A Delsarte–Yudin test of the axes through an eigenspace embedding of the Johnson graph J(10, 3) as a ground state of −r on ℝP³⁴

N = 120 undirected axes in ℝ³⁵ act as classical particles. Two at an angle θ have the distance r = sin θ. The energy E sums −r over all 7140 pairs, and E₀ is its minimum. The candidate is the axes through the vertices of the Johnson graph J(10, 3), which is distance-regular with intersection array {21, 12, 5; 1, 4, 9}, projected on the eigenspace 3 of its adjacency matrix and normalized.

Bounds are rounded outwards (lower ones down, upper ones up).

A vertex has 21, 63, 35 others at graph distances 1, 2, 3. The eigenvalue equation for the inner products t_i at distance i reads 21t₁ = 3, 1 + 8t₁ + 12t₂ = 3t₁, 4t₁ + 12t₂ + 5t₃ = 3t₂, so they are 1/7, −1/7, 1/7. Their squares sum to 24/7 over all vertices, which confirms the dimension 120/(24/7) = 35. For axes these inner products are squared.

With t = cos²θ, a pair has f(t) = −(1 − t)^(1/2). The zonal polynomials of ℝP³⁴ are P₁ = (35t − 1)/34, P₂ = (481t² − 74t + 1)/408, P₃ = (22919t³ − 7995t² + 585t − 5)/15504, … Decimals are calculated from unrounded values, and then rounded.
t | partners n | f | P₁ | P₂ | P₃
1/49 | 119 | −0.989743319 | −1/119 | −31/40817 | 9323/38000627
So E/N = ½ Σ n f = −58.8897275. The candidate's structure factors S_k = 1 + Σ n P_k are S₁ = 0, S₂ = 312/343, S₃ = 328656/319333, so it's a 1-design. Any configuration's S_k are sums of squares, and for h = Σ c_k P_k,
2E/N = 120c₀ − h(1) + Σ n (f − h) + Σ_(k≥1) c_k S_k.
A bound needs h ≤ f and c₁, c₂, … ≥ 0.

Equality needs h to touch f at the candidate's value of t, tangentially. That takes degree 1, which the design's strength covers. At t = 1/49, f = −0.989743319 and f′ = 0.505181486, so the tangent is h = −0.985619388 + 0.490747729 P₁. The slack f − h = (t − 1/49)² f⁽²⁾(ξ)/2 is nonnegative, like every derivative of f.

Hence E₀/N ≥ (120c₀ − h(1))/2 ≈ (120 × (−0.985619388) − (−0.494871659))/2. Both slack sums vanish exactly on the candidate, so it is a ground state, and −58.889728 ≤ E₀/N ≤ −58.889727. Newton's products have no negative coefficient on P₁, P₂, …, so the proof works for every f with nonnegative derivatives: the candidate is universally optimal in Cohn and Kumar's sense.